Band minimum with Rashba spin–orbit coupling and a Zeeman term, in a rectangular lattice with plane group p2gg

A spin-½ particle in the infinite plane has H = p² + 0.3 p₁σy − 0.3 p₂σx + 0.05 σz + V, where p₁ and p₂ are the components of −i∇ along ∇x and across it (on the side of ∇y), and

V = 1.5 C₁ + 0.6 C₂ − C₃
C₁ = cos x cos y
C₂ = cos 2x
C₃ = sin x sin 2y

The coordinates are the phases bᵢ·r of the cell's reciprocal basis, so ∇² = ∂x² + 1.5∂y², with energies in units of ħ²b₁²/2m. Reciprocal vectors G = (h, j) have integer entries, and |G|² = h² + 1.5j². Bound its least energy E₁ over all Bloch vectors.

Bounds are rounded outwards (lower ones down, upper ones up), and squared distances are rounded up. Percentages come from the printed numbers.

Term by term V ≥ −(1.5×1 + 0.6×1 + 1×1) = −3.1, and subdividing the cell proves V ≥ v = −1.78. First bound E₀, the least energy of p² + V, whose eigenfunction is positive and so fully symmetric.

function | t = p² | mean square
f₁ = 1 | 0 | 1
f₂ = cos x cos y | 2.5 | 1/4
f₃ = cos 2x | 4 | 1/2
f₄ = sin 2x sin y | 5.5 | 1/4
f₅ = cos 2y | 6 | 1/2
f₆ = sin x sin 2y | 7 | 1/4
f₇ = cos 2x cos 2y | 10 | 1/4
f₈ = cos 3x cos y | 10.5 | 1/4
f₉ = sin 2x sin 3y | 17.5 | 1/4

C₁f₁ = f₂
C₂f₁ = f₃
C₃f₁ = f₆
Vf₁ = 1.5 f₂ + 0.6 f₃ − f₆
C₁f₂ = (1/4) f₁ + (1/4) f₃ + (1/4) f₅ + (1/4) f₇
C₂f₂ = (1/2) f₂ + (1/2) f₈
C₃f₂ = (1/4) f₄ + (1/4) f₉
Vf₂ = 0.375 f₁ + 0.3 f₂ + 0.375 f₃ − 0.25 f₄ + 0.375 f₅ + 0.375 f₇ + 0.3 f₈ − 0.25 f₉

Orthogonal to f₁ and f₂, p² + V ≥ t + v ≥ 4 − 1.78 = 2.22. So E = −0.271 is a lower bound if the Schur complement of p² + V − E on f₁ and f₂ is nonnegative. Each other function lowers that by at most the product of its couplings over t + v − E, which leaves [[a, b], [b, c]], with
a = 0.271 − 0.18/2.491 − 0.25/5.491 ≥ 0.1532
c = 0.76775 − 0.0703125/2.491 − 0.015625/3.991 − 0.0703125/4.491 − (9/256)/8.491 − 0.0225/8.991 − 0.015625/15.991 ≥ 0.7123
|b| = |0.375 − 0.1125/2.491| ≤ 0.3299
As a > 0 and ac ≥ b², E₀ ≥ −0.271. From above, f₁ + u f₂ has energy (0.75 u + 0.7 u²)/(1 + 0.25 u²), and u = −0.5 gives E₀ ≤ −0.188. More functions give −0.25126 ≤ E₀ ≤ −0.25125.

Without V the least energy is min [p² − √(0.09 p² + 0.0025)] = −0.05, so E₁ ≥ −1.8300. Multiplying the minimizing spinor plane wave by that eigenfunction gives E₁ ≤ E₀ − 0.05 ≤ −0.3012. Completing squares, H = (p₁ + 0.15σy)² + (p₂ − 0.15σx)² − 0.045 + 0.05σz + V. A gauge field, even a matrix one, can't bring the kinetic energy below that of the spinor's modulus, so this diamagnetic inequality gives E₁ ≥ E₀ − 0.045 − 0.05 ≥ −0.3463. Or give a share s of p² to the spin terms and the rest to V, and add the two parts' least energies. These rows include the best of s = 0.1, 0.2, …, 0.9:

s | spin part ≥ | lattice part ≥ | E₁ ≥
0.1 | −0.2278 | −0.2732 | −0.5010
0.3 | −0.0834 | −0.3304 | −0.4138
0.5 | −0.0589 | −0.4177 | −0.4766

V's symmetries, with the spin turned to match and time reversed for each reflection, leave 1/4 of the zone, a quadrilateral with corners Γ = (0, 0), X = (1/2, 0), Y = (0, 1/2) and S = (1/2, 1/2). Keep 230 spinor waves, and use H ≥ p² − 0.3 |p| − 1.83 on the rest, with |p| ≥ |G| − max |k|, in a Schur complement at energy 0.7, to get a lower matrix. Cut the domain into cells, and let μ be the lower matrix's least eigenvalue at k, which is at most the lowest band there. For any point c, μ − |k − c|² is concave in k, so its least value at the corners bounds the whole cell. With rounded entries, eight triangles give E₁ ≥ −0.3163:

corners | μ there | c | squared distance to c | least difference
Γ, (0, 1/4), (1/8, 1/8) | −0.3067, −0.2705, −0.2948 | (0, 0.08) | 0.0096, 0.0434, 0.0187 | −0.3163
Γ, (1/4, 0), (1/8, 1/8) | −0.3067, −0.2849, −0.2948 | (0.08, 0.02) | 0.0070, 0.0295, 0.0186 | −0.3144
(0, 1/4), Y, (1/4, 1/4) | −0.2705, −0.1087, −0.2363 | (0.06, 0.25) | 0.0036, 0.0974, 0.0361 | −0.2741
(1/8, 1/8), (0, 1/4), (1/4, 1/4) | −0.2948, −0.2705, −0.2363 | (0.1, 0.15) | 0.0016, 0.0250, 0.0375 | −0.2964
(1/8, 1/8), (1/4, 0), (1/4, 1/4) | −0.2948, −0.2849, −0.2363 | (0.17, 0.08) | 0.0051, 0.0160, 0.0498 | −0.3009
(1/4, 0), X, (1/4, 1/4) | −0.2849, −0.1797, −0.2363 | (0.25, 0.06) | 0.0054, 0.0679, 0.0542 | −0.2905
(1/4, 1/4), Y, S | −0.2363, −0.1087, −0.0010 | (0.23, 0.27) | 0.0010, 0.1323, 0.1523 | −0.2410
(1/4, 1/4), X, S | −0.2363, −0.1797, −0.0010 | (0.33, 0.17) | 0.0160, 0.0723, 0.1923 | −0.2523

Ritz's value at Γ gives E₁ ≤ −0.306631. The slack is the distance to the best upper bound, as a share of E₀ − E₁ ≈ 0.0554. Now bisect the worst cell repeatedly, each half keeping its parent's bound if that is better. Here the corner values and distances aren't rounded.

method | E₁ ≥ | slack | time
diamagnetic | −0.3463 | 72% | –
sharing, s = 0.3 | −0.4138 | 193% | –
two triangles | −0.3475 | 74% | 90 ms
eight triangles | −0.3155 | 16% | 0.6 s
30 triangles | −0.306693 | 0.11% | 2.7 s
120 triangles | −0.306632 | 0.0018% | 9.8 s

So −0.306632 ≤ E₁ ≤ −0.306631. The spin terms gain between 1.10 and 1.11 times what they do without V. At other couplings:

spin–orbit terms times | E₀ − E₁ | without V | a near-best k
0.5 | [0.0513, 0.0514] | 0.0500 | (0, 0)
1 | [0.0553, 0.0554] | 0.0500 | (0, 0)
1.5 | [0.0715, 0.0716] | 0.0630 | (0.19, 0)